At which order in the interaction does each density-matrix bound fail? Ketene (H₂CCO), (8e, 8o)

The model geometry is planar C2v, with these bond lengths in Å: C1–C2 1.32; C2–O 1.16; C1–H1, C1–H2 1.09. Angles: C1–C2–O 180°, H1–C1–C2 120°. H is the Coulomb Hamiltonian of 8 electrons in the 8 active orbitals of a ¹A₁ CASSCF/cc-pVDZ solution, with 7 inner orbitals (5 a₁, 1 b₁, 1 b₂) kept full. The orbitals listed are the canonical Hartree–Fock orbitals of this H. This finite model is defined by its integrals in double precision, and its lower bounds say nothing about the continuum.

Orbitals (C2v labels; main atomic weights):
1 (a₁): σ(C2–O); O 2p 54%, C2 2s 31%
2 (a₁): σ(C1–C2); C2 2p 38%, C1 2p 31%
3 (b₂): in-plane π(C2–O); O 2p 69%, C2 2p 30%
4 (b₁): π(C1–C2); C1 2p 64%, C2 2p 34%
5 (b₂): in-plane π*(C2–O); C2 2p 63%, O 2p 29%
6 (b₁): π*(C1–C2, C2–O); C2 2p 53%, C1 2p 34%
7 (a₁): σ*(C1–C2, C2–O); C2 2s 51%, C1 2p 19%
8 (a₁): σ*(C1–C2, C2–O); C2 2p 41%, O 2p 13%, O 2s 12%, non-valence 12%

The determinant Φ with occupations |22220000⟩ lies at −151.7361 hartree. E is H's lowest singlet eigenvalue, in millihartree (mEh) from there, and −E will be called the correlation energy. Now let F be Φ's Fock operator and H(λ) = F + λ(H − F), with integrals again in double precision. E(λ) is its lowest singlet eigenvalue minus ⟨Φ|H(λ)|Φ⟩. How do the lower bounds on E(λ)/λ² depend on λ?

Energy bounds are rounded outwards (lower ones down, upper ones up). The gaps and percentages that follow come from the printed numbers.

⟨H⟩ is linear in the one- and two-electron density matrices (the moments), so its minimum under conditions that every state obeys is a lower bound, here certified in interval arithmetic. The minimizing moments are called the optimum. With annihilators a, occupations n = a†a and their total N, ⟨B†B⟩ ≥ 0 for any linear combination B of monomials aa (D), a†a† (Q) or a†a (G). For aaa (T1) or a†aa (T2), the three-electron terms cancel in ⟨B†B + BB†⟩ ≥ 0. The moments are spin-invariant, and obey the sum rules ⟨X(N − 8)⟩ = ⟨XS_z⟩ = 0 for X = 1 or a†a.

The orbital energies are −1040, −846, −589, −399, 334, 350, 676, 1326 mEh. As λ → 0, E/λ² tends to the MP2 energy. In it, moving electrons i,j → a,b gives −c(x² + y² − xy)/Δ, with the repulsion integrals x = (i,a|j,b) and y = (i,b|j,a), the rise Δ in orbital energies, and c = 1, 2 or 4 orderings of the indices. The largest terms are:
3,3 → 5,5: (3,5|3,5) = 179, so −179²/1846 = −17.4
4,4 → 6,6: (4,6|4,6) = 132, so −132²/1498 = −11.6
1,3 → 5,7: (1,5|3,7) = −28 and (1,7|3,5) = −94, so −4×(28² + 94² − 28×94)/2639 = −10.6
2,4 → 6,7: (2,6|4,7) = −19 and (2,7|4,6) = −84, so −4×(19² + 84² − 19×84)/2271 = −10.3
1,3 → 5,8: (1,5|3,8) = −15 and (1,8|3,5) = −88, so −4×(15² + 88² − 15×88)/3289 = −8.1
2,3 → 5,8: (2,5|3,8) = 8 and (2,8|3,5) = 76, so −4×(8² + 76² − 8×76)/3095 = −6.8
2,4 → 6,8: (2,6|4,8) = 10 and (2,8|4,6) = 62, so −4×(10² + 62² − 10×62)/2921 = −4.6
From unrounded integrals, all terms add up to −93.69 (uncertified).

Bounds on E/λ², from above by the numerically exact full-CI state Ψ, with each gap as a share of that correlation energy. Pauli caps each spin orbital at one electron, and – was not solved.
λ | weight of Φ | upper | D+Pauli | DQ | DG | DQG | DQG+T1 | DQG+T1+T2
1/32 | 0.99996 | −94.224 | −99453 (105450%) | −512 (443%) | −104.73 (11%) | −101.38 (7.6%) | −95.702 (1.6%) | –
1/16 | 0.99984 | −94.773 | −50455 (53138%) | −509 (437%) | −105.40 (11%) | −102.03 (7.7%) | −96.254 (1.6%) | –
1/8 | 0.9994 | −95.8982 | −26084 (27100%) | −504 (426%) | −106.79 (11%) | −103.36 (7.8%) | −97.393 (1.6%) | −95.8998 (0.0017%)
1/4 | 0.9973 | −98.2702 | −13881 (14025%) | −494 (403%) | −109.77 (12%) | −106.22 (8.1%) | −99.825 (1.6%) | −98.2783 (0.0082%)
1/2 | 0.9876 | −103.5926 | −7659 (7293%) | −481 (364%) | −116.63 (13%) | −112.85 (8.9%) | −105.457 (1.8%) | −103.6432 (0.049%)
1 | 0.932 | −117.775 | −4335 (3581%) | −488 (314%) | −135.59 (15%) | −131.23 (11%) | −121.48 (3.1%) | −118.170 (0.34%)
2 | 0.226 | −200.40 | −2480 (1138%) | −1315 (556%) | −226.1 (13%) | −220.17 (9.9%) | −209.51 (4.5%) | −202.71 (1.2%)
−1/2 | 0.9918 | −86.0936 | −11728 (13522%) | −586 (581%) | −95.34 (11%) | −92.54 (7.5%) | −87.830 (2.0%) | −86.1126 (0.022%)
−1 | 0.972 | −80.0064 | −6831 (8438%) | −789 (886%) | −88.98 (11%) | −86.60 (8.2%) | −82.36 (2.9%) | −80.0990 (0.12%)
seconds at λ = 1 | – | – | 0.04 | 0.07 | 0.1 | 0.1 | 0.3 | 1.6

If a gap in E goes as λᵖ, then doubling λ multiplies the gap in E/λ² by 2ᵖ⁻².
conditions | λ | p
D+Pauli | 1/32 to 1/16 | 2 + log₂(50360.227/99358.776) = 1.0
DQ | 1/32 to 1/16 | 2 + log₂(414.227/417.776) = 2.0
DG | 1/32 to 1/16 | 2 + log₂(10.627/10.506) = 2.0
DQG | 1/32 to 1/16 | 2 + log₂(7.257/7.156) = 2.0
DQG+T1 | 1/32 to 1/16 | 2 + log₂(1.481/1.478) = 2.0
DQG+T1+T2 | 1/8 to 1/4 | 2 + log₂(0.0081/0.0016) = 4.3
To judge by these couplings: D+Pauli fails already at first order; DQ, DG, DQG and DQG+T1 get the second-order (MP2) term wrong; DQG+T1+T2 has an error that falls much faster than λ².

An eigenvalue is the least value of a condition's mean square over B with coefficients of norm 1. These are uncertified, like the moments below (– if above −10⁻⁵).
λ | 1/8 | 1/4 | 1/2 | 1 | 2 | −1/2 | −1
G at the DQ optimum | −0.020 | −0.078 | −0.28 | −1.0 | −2.9 | −0.29 | −1.4
T1 at the DQG optimum | −0.00007 | −0.00030 | −0.0013 | −0.0070 | −0.062 | −0.0011 | −0.0041
T2 at the DQG optimum | −0.00010 | −0.00043 | −0.0019 | −0.010 | −0.083 | −0.0025 | −0.0069

At λ = 1/4, the DQ optimum violates G, for example on orbitals 1 [σ(C2–O)] and 3 [in-plane π(C2–O)]. For B = a†₁↑a₃↑, B†B = (1−n₁↑)n₃↑ = n₃↑ − n₁↑n₃↑ has the rounded mean 0.000 in Ψ, but −0.003 in that optimum.

At λ = 1/4, the DQG optimum violates T1, for example on orbitals 2 [σ(C1–C2)] and 7, 8 [σ*(C1–C2, C2–O)]. For B = a₈↑a₇↑a₂↑ (braces are anticommutators), {B†, B} = n₂↑n₇↑n₈↑ + (1−n₂↑)(1−n₇↑)(1−n₈↑) = 1 − n₂↑ − n₇↑ − n₈↑ + n₂↑n₇↑ + n₂↑n₈↑ + n₇↑n₈↑ has the mean 0.00002 in Ψ, but −0.00011 in that optimum.

At λ = 1/4, the DQG optimum violates T2, for example on orbitals 2 [σ(C1–C2)], 3 [in-plane π(C2–O)], 5 [in-plane π*(C2–O)] and 7, 8 [σ*(C1–C2, C2–O)]. Take B₁ = a†₅↓a₈↑a₇↑, B₂ = a†₃↓a₇↑a₂↑ and B₃ = a†₃↓a₈↑a₂↑.
rounded mean of | Ψ | DQG
{B₁†, B₁} = (1−n₅↓)n₇↑n₈↑ + n₅↓(1−n₇↑)(1−n₈↑) = n₅↓ − n₅↓n₇↑ − n₅↓n₈↑ + n₇↑n₈↑ | 0.00083 | 0.00072
{B₂†, B₂} = n₂↑(1−n₃↓)n₇↑ + (1−n₂↑)n₃↓(1−n₇↑) | 0.00027 | 0.00014
{B₃†, B₃} = n₂↑(1−n₃↓)n₈↑ + (1−n₂↑)n₃↓(1−n₈↑) | 0.00033 | 0.00012
{B₁†, B₂} = −[n₇↑ + (1−n₇↑)]a†₃↓a†₈↑a₅↓a₂↑ = −a†₃↓a†₈↑a₅↓a₂↑ | 0.00023 | 0.00025
{B₁†, B₃} = [n₈↑ + (1−n₈↑)]a†₃↓a†₇↑a₅↓a₂↑ = a†₃↓a†₇↑a₅↓a₂↑ | −0.00011 | −0.00019
{B₂†, B₃} = [n₂↑(1−n₃↓) − (1−n₂↑)n₃↓]a†₇↑a₈↑ = (n₂↑ − n₃↓)a†₇↑a₈↑ | 0.00017 | 0.00018
For B = B₁ − 2B₂ + 2B₃, the last column gives ⟨B†B + BB†⟩ = 0.00072 + 4×0.00014 + 4×0.00012 − 4×0.00025 − 4×0.00019 − 8×0.00018 = −0.00144, against 0.00051 in Ψ.

At λ = 2, the DQ optimum violates G, for example on orbitals 5 [in-plane π*(C2–O)] and 6 [π*(C1–C2, C2–O)]. Take B₁ = a†₆↓a₅↓ and B₂ = a†₅↑a₆↑.
rounded mean of | Ψ | DQ
B₁†B₁ = n₅↓(1−n₆↓) = n₅↓ − n₅↓n₆↓ | 0.239 | −0.190
B₂†B₂ = (1−n₅↑)n₆↑ = n₆↑ − n₅↑n₆↑ | 0.284 | −0.190
B₁†B₂ = a†₅↓a₆↓a†₅↑a₆↑ = a†₅↑a†₅↓a₆↓a₆↑ | 0.000 | 0.500
The last column's −0.190 for B₁ is already impossible, and the cross term makes it worse. For B = B₁ − B₂, ⟨B†B⟩ = −0.190 − 0.190 − 2×0.500 = −1.380, against 0.523 in Ψ.

At λ = −1, the DG optimum violates Q, for example on orbitals 1 [σ(C2–O)], 4 [π(C1–C2)] and 6 [π*(C1–C2, C2–O)]. Take B₁ = a†₆↑a†₆↓, B₂ = a†₄↑a†₄↓ and B₃ = a†₁↑a†₁↓.
rounded mean of | Ψ | DG
B₁†B₁ = (1−n₆↑)(1−n₆↓) = 1 − n₆↑ − n₆↓ + n₆↑n₆↓ | 0.9897 | 0.9894
B₂†B₂ = (1−n₄↑)(1−n₄↓) = 1 − n₄↑ − n₄↓ + n₄↑n₄↓ | 0.0048 | 0.0054
B₃†B₃ = (1−n₁↑)(1−n₁↓) = 1 − n₁↑ − n₁↓ + n₁↑n₁↓ | 0.0014 | 0.0032
B₁†B₂ = a₆↓a₆↑a†₄↑a†₄↓ = a†₄↑a†₄↓a₆↓a₆↑ | 0.0676 | 0.0746
B₁†B₃ = a₆↓a₆↑a†₁↑a†₁↓ = a†₁↑a†₁↓a₆↓a₆↑ | 0.0096 | 0.0326
B₂†B₃ = a₄↓a₄↑a†₁↑a†₁↓ = a†₁↑a†₁↓a₄↓a₄↑ | 0.0010 | −0.0009
For B = B₁ − 8B₂ − 6B₃, the last column gives ⟨B†B⟩ = 0.9894 + 64×0.0054 + 36×0.0032 − 16×0.0746 − 12×0.0326 − 96×0.0009 = −0.2210, against 0.2465 in Ψ.

The DQ gap is 21 times the DG gap with repulsion (λ = 1), and 79 times it with attraction (λ = −1).